Entropy of the four-colouring problem on the honeycomb lattice

The infinite honeycomb lattice has sites A and B in each cell (x,y). The bonds are A–B, A–B(−1,0), A–B(0,−1) and their translates, where a bare letter means cell 0. Each site has one of the colours a, b, c, d, and δᵢⱼ is 1 for equal colours and 0 otherwise. The Boltzmann weight has a factor (1 − δᵢⱼ) for each bond. Z sums these weights on a box of N sites with free boundaries. Bound p = lim (ln Z)/N, the entropy per site.

Bounds are rounded outwards (lower ones down, upper ones up). Gaps and percentages come from the printed numbers.

Give the states a, b, c, d independent probabilities (0, 0, 1/2, 1/2) on A; (1/2, 1/2, 0, 0) on B, which breaks no exclusion. No state has an entropy above p, so p ≥ 0.6931.

Order the sites by y, then x, then letter, and write the weight as a product of one factor W per site, which depends on that site and on a few earlier ones, its shield. Summing over the last site turns its W into a number R(shield), and so on backwards, so each site multiplies Z by between min R and max R. Moving a positive factor from some sites in one W to their translates in another leaves p unchanged, and can make R more even. Each site is numbered 0, and its shield 1, 2, … is the first k of its list, but always includes those before the semicolon, with which it interacts.
A: B(−1,0), B(0,−1); B(1,−1), B(2,−1), B(3,−1), B(−2,0), B(4,−1)
B: A; B(1,−1), B(−1,0), B(2,−1), B(3,−1), B(−2,0), B(4,−1)
Shield states are listed up to permuting the colours. States that break an exclusion within the shield cannot occur, and are left out.

With nothing moved, only the sites that interact with site 0 matter.
A: W = (1 − δ₀₁)(1 − δ₀₂), so R(aa) = 3, R(ab) = 2.
B: W = (1 − δ₀₁), and R = 3 always.
Hence 2 × 3 ≤ e^(2p) ≤ 3 × 3, and 0.895 ≤ p ≤ 1.099.

At k = 2, move factors from 1,2 of A to 0,2 of B.
A: W = (1 − δ₀₁)(1 − δ₀₂) · (2/3)^δ₁₂, and R = 3×2/3 = 2 always.
B: W = (1 − δ₀₁) · (3/2)^δ₀₂, so R(aa) = 3, R(ab) = 3/2 + 2 = 7/2.
Hence 2 × 3 ≤ e^(2p) ≤ 2 × 7/2, and 0.895 ≤ p ≤ 0.973.

At k = 3, move factors from 1,2 of A to 0,2 of B and 1,2 of B to 0,3 of A.
A: W = (1 − δ₀₁)(1 − δ₀₂) · (2/3)^δ₁₂ · (6/7)^δ₀₃, so R(aaa) = R(aba) = R(abb) = 3×2/3 = 2, R(aab) = 4/7 + 2×2/3 = 40/21, R(abc) = 6/7 + 1 = 13/7.
B: With the exclusion already obeyed on 1–3, W = (1 − δ₀₁) · (3/2)^δ₀₂ · (7/6)^δ₁₂, and R = 3×7/6 = 7/2 always.
Hence 13/7 × 7/2 ≤ e^(2p) ≤ 2 × 7/2, and 0.935 ≤ p ≤ 0.973.

At k = 4, move factors from 1,2 of A to 0,2 of B; 1,3 of A to 0,4 of B; 2,3 of A to 3,0 of B; 1,2 of B to 0,3 of A and 1,4 of B to 0,4 of A.
A: W = (1 − δ₀₁)(1 − δ₀₂) · (33/49)^δ₁₂ · (24/25)^(δ₁₃ + δ₂₃) · (25/29)^δ₀₃ · (80/81)^δ₀₄, so R(aaaa) = 1.862, R(aaab) = 1.854, R(aaba) = 0.5806 + 2×0.6735 ≈ 1.928, R(aabb) = 1.920, R(aabc) = 1.919, R(abac) = R(abbc) = 1.908, R(abca) = R(abcb) = 1.862, R(abcc) = 1.851, R(abcd) = 0.862 + 0.988 = 1.850, and otherwise R = 1.920.
B: With the exclusion already obeyed on 1–3, W = (1 − δ₀₁) · (49/33)^δ₀₂ · (25/24)^(δ₀₃ + δ₀₄) · (29/25)^δ₁₂ · (81/80)^δ₁₄, so R(aaba) = 3.572, R(aabb) = 3.579, R(aabc) = 3.577, R(abba) = 3.591, R(abbb) = 1.611 + 2 = 3.611, R(abbc) = R(abcb) = 3.588, R(abca) = 3.571, R(abcc) = 3.570, R(abcd) = 1.4848 + 2×1.0417 ≈ 3.568.
Hence, rounding outwards, 1.849 × 3.568 ≤ e^(2p) ≤ 1.928 × 3.612, and 0.943 ≤ p ≤ 0.971.

Next, arbitrary moved factors are optimized for each side separately, the lower one by a local search. The upper bound is then the Markov entropy decomposition, which replaces the entropy per site by that of a site given its shield. Gaps are relative to Δ ≈ 0.957, the midpoint of the best bounds.
k | shield states | p ≥ | p ≤ | gap/Δ | time
1 | 3 | 0.895 | 1.099 | 21% | 0.09 s
2 | 4 | 0.907 | 0.973 | 6.9% | 0.1 s
3 | 8 | 0.948 | 0.973 | 2.6% | 0.2 s
4 | 25 | 0.9547 | 0.9592 | 0.47% | 0.2 s
5 | 87 | 0.9559 | 0.9588 | 0.30% | 0.4 s
6 | 323 | 0.95654 | 0.95716 | 0.065% | 3 s
7 | 1,243 | 0.95669 | 0.95709 | 0.042% | 1 s

Adding B(2,−1) for A and B(2,−1) for B at k = 4 divides the gap by 5.6, while adding B(3,−1) for A and B(3,−1) for B at k = 5 removes 36% of it. The Bethe approximation, 0.9548, lies 0.20% of Δ below the best lower bound. At k = 6, the upper bound is 1.099 with nothing moved, no better with one-site factors, 0.96406 with pairs, 0.95774 with triples and 0.95716 with four-site factors, as with all factors.